CF₃ torsion in (trifluoromethyl)amine: the A–E splitting

The CF₃ group of (trifluoromethyl)amine (SMILES NC(F)(F)F) turns about its C–N bond. In cm⁻¹, on 2π-periodic functions,

H = −9.74 d²/dφ² + V, V = 655(1 − cos 3φ)/2 − 2(1 − cos 6φ)/2.

V was fitted to MP2/def2-TZVPP energies along a relaxed scan, and F = 9.74 comes from the reduced moment of inertia; the rounded numbers define H.

H mixes the waves exp(imφ) only within a class of m modulo 3. Let E_A and E_E be the lowest levels for m ≡ 0 and m ≡ 1, and bound δ = E_E − E_A. All claims are about this model, not about experiment.

Bounds, including derived ones, are rounded outwards (lower ones down, upper ones up). Widths, ratios and the difference of two Ritz values come from the printed numbers.

With c = cos 3φ, V = 325.5 − 327.5c + 2c² ≥ 0. The positive function exp(bc) has local energy Hψ/ψ = V + 87.66(bc − b²(1 − c²)). At b = 1.23 that is 192.8792 − 219.6782c + 134.6208c², least at c = 0.816, so by Barta's inequality both levels are at least 103.2.

In plane waves the diagonal is 9.74m² + 326.5, and m is coupled to m ± 3 by −163.75 and to m ± 6 by 0.5. For E_E keep the 3 waves m = −2, 1, 4, whose diagonal entries are 365.46, 336.24, 482.34. The lowest eigenvector of this block is about (0.547, 0.756, 0.360), and gives E_E ≤ 139.7.

Since V ≥ 0 and E_E ≤ 139.7, on the omitted waves H − E_E is at least the diagonal matrix 9.74m² − 139.7, which is 103.8 at m = −5, 337.56 at m = 7, 483.66 at m = −8 and 834.3 at m = 10, and larger beyond. Eliminating them (a Schur complement) therefore takes at most Σₘ H_am H_mb/(9.74m² − 139.7) from the block, as a matrix in a and b. The corners lose 163.75²/103.8 + 0.5²/483.66 = 258.32 at m = −2 and 163.75²/337.56 + 0.5²/834.3 = 79.435 at m = 4; the off-diagonal entries beside them lose −0.789 and −0.243, and the diagonal loses 0.00315 at m = 1. With 6 subtracted from its diagonal, the lowered block has the positive pivots 101.1, 67.65, 5.6. So E_E ≥ 6.

Keeping more waves of least |m| in each class gives:

waves | E_A | E_E | δ | width/final δ | time
1 | ≤ 326.5 | ≤ 336.3 | no bound | – | 1 ms
3 | [76.6, 134.9] | [6, 139.7] | [−129, 64] | 6200 | 10 ms
5 | [112.9, 114.5] | [112.3, 115.3] | [−2.2, 2.4] | 150 | 20 ms
7 | [113.459, 113.482] | [113.483, 113.535] | [0.001, 0.076] | 2.4 | 40 ms
9 | [113.46387, 113.46401] | [113.49511, 113.49553] | [0.03110, 0.03166] | 0.018 | 60 ms
11 | [113.46389412, 113.46389452] | [113.4951773, 113.4951789] | [0.0312827, 0.0312848] | 6.7×10⁻⁵ | 80 ms

With 1 wave the omitted floor, 87.66 at |m| = 3, is not above the rounded upper bound 326.5, so E_A has no Schur bound. Barta's bound misses E_A by 10, or 320 times δ, and the Schur bound overtakes it with 5 waves. The two levels' brackets separate with 7 waves. The difference of two Ritz values is no bound: with 5 waves it is 0.80. For (trifluoromethyl)amine the splitting is 937.83 to 937.90 MHz, 0.00321 of the free rotor's value 9.74 cm⁻¹.

Changing one thing at a time:

change | waves | E_A | δ | lower end/0.0312827
cos 6φ term dropped | 11 | [114.01, 114.02] | [0.0309612, 0.0309636] | 0.990
coefficient 655 lowered to 560 | 11 | [104.35, 104.36] | [0.06287, 0.06288] | 2.01
coefficient 655 raised to 750 | 13 | [121.91, 121.92] | [0.01619, 0.01620] | 0.518

Without the term in cos 6φ H is Mathieu's operator with q = 655/87.66 ≈ 7.47205. The deep-well formula 525.96·√(2/π)·q^(3/4)·exp(−4√q) gives 0.03384, which is 1.09 times the certified 0.0309612.

Gaps and ratios use the printed bounds unless stated. Intermediate decimals and uncertified values are each rounded from full precision. The final splitting is the row with 11 waves.